Temple and Schur bounds for Fe₃ as a triangle

All 3 sites are Fe³⁺ (s = 5/2). H = Σ J Sᵢ·Sⱼ over 3 bonds (model values, cm⁻¹):
J = 60 on 2–3
J = 55 on 1–2
J = 40 on 1–3
Bound E(S), the lowest energy of total spin S, and find the ground state's spin.

Bounds are rounded outwards (lower ones down, upper ones up), and the squared elements w and the terms of Schur's sum are rounded up. Errors and differences come from the printed numbers.

With S(…) summing spins, H is H₀ = 40 S₁·S₃ + 55 S(1,3)·S₂ plus V = 5 S₂·S₃. If S(1,3) has spin a, H₀ has Kambe's levels ε = −7.5 a(a+1) + 27.5 S(S+1) − 590.625. Also 5 S₂·S₃ ≥ −5×(5/2)×(5/2 + 1) = −43.75.

By Weyl, a sector's nth level is at least its nth ε − 43.75; ρ is this bound for n = 2. Its first Kambe state has ⟨H⟩ = η ≥ E, where each bond of V adds J × projection factors × the dot product of the groups it joins. V's squared elements w to other states follow from 6j symbols, and only nonzero ones are listed. Temple gives E ≥ η − Σw/(ρ − η) if η < ρ. The Schur complement gives E ≥ L if L < ρ and Σ w/(ε − 43.75 − L) ≤ η − L.

S = 3/2, 4 multiplets: a = 4 at ε = −637.5, 3 at −577.5, 2 at −532.5, 1 at −502.5.
  η = −637.5 + 5×(1/2)×(−25/2) = −668.75, and ρ = −621.25.
  To a = 3 at −577.5: w = 5²×75/28 < 66.97
  Temple: E ≥ −668.75 − 66.97/47.5 ≥ −670.160.
  Schur: L = −670.121 works, as 66.97/48.871 ≤ 1.3704 ≤ 1.371.

S = 1/2, 2 multiplets: a = 3 at ε = −660, 2 at −615.
  η = −660 + 5×(1/2)×(−10) = −685, and ρ = −658.75.
  To a = 2 at −615: w = 5²×27/16 < 42.19
  Temple: E ≥ −685 − 42.19/26.25 ≥ −686.608.
  Schur: L = −686.52 works, as 42.19/27.77 ≤ 1.5193 ≤ 1.52.

Diagonalization certifies −669.71079 ≤ E(3/2) ≤ −669.71078. Errors from that upper end, relative to η − E ≈ −668.75 + 669.71078 = 0.96078, with Schur and Ritz keeping the lowest Kambe states exactly:
  Weyl: ≥ −681.25 (1201%)
  Temple: ≥ −670.160 (47%)
  1 state: ≥ −670.121 (43%), ≤ −668.75 (100%)
  2 states: ≥ −669.7161 (0.55%), ≤ −669.693 (1.9%)
  3 states: ≥ −669.71084 (<0.01%), ≤ −669.71059 (0.020%)
Second-order perturbation theory, −668.75 − 66.97/60 ≈ −669.866, is too low by 16% of η − E.

For other spins Weyl gives E(5/2) ≥ −618.75 from a = 5, E(7/2) ≥ −426.25 from a = 5, E(9/2) ≥ −178.75 from a = 5, and no less for the rest. So S = 1/2 is lowest, by between −669.71079 + 685 = 15.28921 and −669.71078 + 686.52 = 16.80922 cm⁻¹.